A moment hierarchy for spins 1 on a tetrahedron inside an eight-membered ring

All 12 sites have spin s = 1. H = Σ J Sᵢ·Sⱼ over 26 bonds:
J = 1 on the path 5–6–…–12, 1–2, 1–3, 1–4, 1–5, 1–6, 1–12, 2–3, 2–4, 2–6, 2–7, 2–8, 3–4, 3–8, 3–9, 3–10, 4–10, 4–11, 4–12, 5–12
It has 531,441 states and 8 site symmetries. Enclose its ground-state energy E₀.

Bounds are rounded outwards (lower ones down, upper ones up). Gaps and percentages come from the printed bounds.

Luttinger–Tisza. As a matrix, J + diag(μ) ⪰ 0 for μ = 1.84 on {1,2,3,4}, 1.69 on {5,7,9,11} and 2.53 on {6,8,10,12}. Then H + ½Σ μSᵢ² is a sum of squares, and E₀ ≥ −½Σ μ s(s+1) = −½(4×1.84×2 + 4×1.69×2 + 4×2.53×2) ≥ −24.240. With s² instead, unentangled states have ⟨H⟩ ≥ −12.120.

Or split H into solvable pieces and their symmetry images, and add up the minima. S(A) sums the spins on the sites A:
  0.5 S₆·S(1,2,5,7) ≥ −0.5×1×(4 + 1) = −2.5; likewise S₈·S(2,3,7,9), S₁₀·S(3,4,9,11) and S₁₂·S(1,4,5,11)
  0.5 S(1,2,3,4)² ≥ 0
  0.25 S(1,5,6)² ≥ 0 [8 images]
Pairs in several pieces get their full J: 2×0.5 = 1 on 1–5, 1–6, 5–6 (and pairs equivalent by symmetry). Subtract the squares' s(s+1) terms, 8×2 = 16. So E₀ ≥ −4×2.5 − 16 = −26. Luttinger–Tisza's optimum would make 0.5 S₆·S(1,2,5,7) ≈ −2.53, below its minimum.

From above, couple spins of sizes a and b to c (a ⊗ b → c), step by step. In a coupled state Sᵢ acts as gᵢS(A) (projection theorem), with g = 1 at first. Joining A to B adds the energy K times the product S(A)·S(B), where K = Σ J gᵢgⱼ over the bonds between them:
  Align S(2,5) to 2: g = 1/2.
  Align S(4,9) to 2: g = 1/2.
  Align S(6,8) to 2: g = 1/2.
  Align S(10,12) to 2: g = 1/2.
  S₁ with S(2,5), 1 ⊗ 2 → 1: product (2 − 2 − 6)/2 = −3, K = 2×1×(1/2) = 1, energy −3; g scales by (2 − 3)/2 = −1/2 and 3/2.
  S(6,8) with S₇, 2 ⊗ 1 → 1: product (2 − 6 − 2)/2 = −3, K = 2×1×(1/2) = 1, energy −3; g scales by (6 − 3)/2 = 3/2 and −1/2.
  S₃ with S(4,9), 1 ⊗ 2 → 1: product (2 − 2 − 6)/2 = −3, K = 2×1×(1/2) = 1, energy −3; g scales by (2 − 3)/2 = −1/2 and 3/2.
  S(3,4,9) with S₁₁, 1 ⊗ 1 → 2: product (6 − 2 − 2)/2 = 1, K = 1×(3/4) = 0.75, energy 0.75; g scales by 1/2 and 1/2.
  S(3,4,9,11) with S(10,12), 2 ⊗ 2 → 0: product (0 − 6 − 6)/2 = −6, K = 1×(−1/4)×(1/2) + 3×1×(3/8)×(1/2) + 2×1×(1/2)×(1/2) = 0.9375, energy −5.625.
  S(1,2,5) with S(6,7,8), 1 ⊗ 1 → 0: product (0 − 2 − 2)/2 = −2, K = 2×1×(−1/2)×(3/4) + 3×1×(3/4)×(3/4) = 0.9375, energy −1.875.
So E₀ ≤ −3×3 + 0.75 − 5.625 − 1.875 = −15.75, with S = 0.

Matrix-product states of spin 1 keeping 10, 30, 100 and 141 multiplets (2 s) certify E₀ ≤ −16.946, −17.123, −17.142 and −17.142. From below, minimize ⟨H⟩ over moments that obey ⟨O†O⟩ ≥ 0 for O in a growing span of operators, and two commutator conditions that any ground state meets. Quadratics are Sᵢ·Sⱼ, Sᵢ×Sⱼ and the symmetric traceless tensors SᵢᵃSⱼᵇ (also with i = j). Gaps are relative to the best trial energy, −17.142:
  the identity and the 12 spins, which is Luttinger–Tisza with the best μ (13 moments, <0.1 s): E₀ ≥ −24.217, gap 41%
  + quadratics on the 26 bonds (163 moments, 0.1 s): E₀ ≥ −18.541, gap 8.2%
  + quadratics on 54 pairs within distance 2 (320 moments, 0.3 s): E₀ ≥ −18.257, gap 6.5%
  + quadratics on all 66 pairs (330 moments, 0.4 s): E₀ ≥ −18.152, gap 5.9%
  + ⟨[H, Sᵢ·Sⱼ×Sₖ]⟩ = 0 (330 moments, 0.3 s): E₀ ≥ −18.112, gap 5.7%
  + ⟨[O†, [H, O]]⟩ ≥ 0 (330 moments, 1 s): E₀ ≥ −18.017, gap 5.1%
  + Sᵢ(Sⱼ·Sₖ) and Sᵢ·Sⱼ×Sₖ on connected sites (2529 moments, 11 s): E₀ ≥ −17.533, gap 2.3%
So −1.4611 ≤ E₀/12 ≤ −1.4285. Entanglement gains at least −12.12 + 17.142 = 5.022, and the enclosure's width, 0.391, is 7.8% of that.

The quadratics gain 6.065 in reaching −18.152. That bound falls to −18.765 (10% of the gain lost) without Sᵢ·Sⱼ, falls to −21.517 (55% of the gain lost) without Sᵢ×Sⱼ and falls to −18.190 (under 1% of the gain lost) without the tensors.

Uncertified mean ⟨Sᵢ·Sⱼ⟩ in the last relaxation (trial state in brackets), for 50 of the 66 pairs:
  distance 1: −0.274 (−0.134) on 4 pairs like 1–2, −0.984 (−1.220) on 2 pairs like 1–3, −0.359 (−0.077) on 4 pairs like 1–5, −0.506 (−0.590) on 8 pairs like 1–6, −1.123 (−1.142) on 8 pairs like 5–6
  distance 2: 0.227 (0.181) on 8 pairs like 1–7, 0.158 (0.157) on 8 pairs like 1–8
  distance 3: −0.681 (−0.708) on 8 pairs like 5–8
The pieces' gap of 52% arises as the trial state's unrounded correlations give 0.5 S₆·S(1,2,5,7) ≈ −1.73 against −2.5, 0.5 S(1,2,3,4)² ≈ 1.0 against 0 and 0.25 S(1,5,6)² ≈ 0.60 against 0.

With ⟨H⟩ at most the trial energy, quadratics and commutators certify that in any ground state ⟨Sᵢ·Sⱼ⟩, averaged over the 4 pairs like 1–5, is in [−1.023, 0.402], which leaves its sign open. Likewise S(S+1) ≤ 6, so the total spin is at most 2.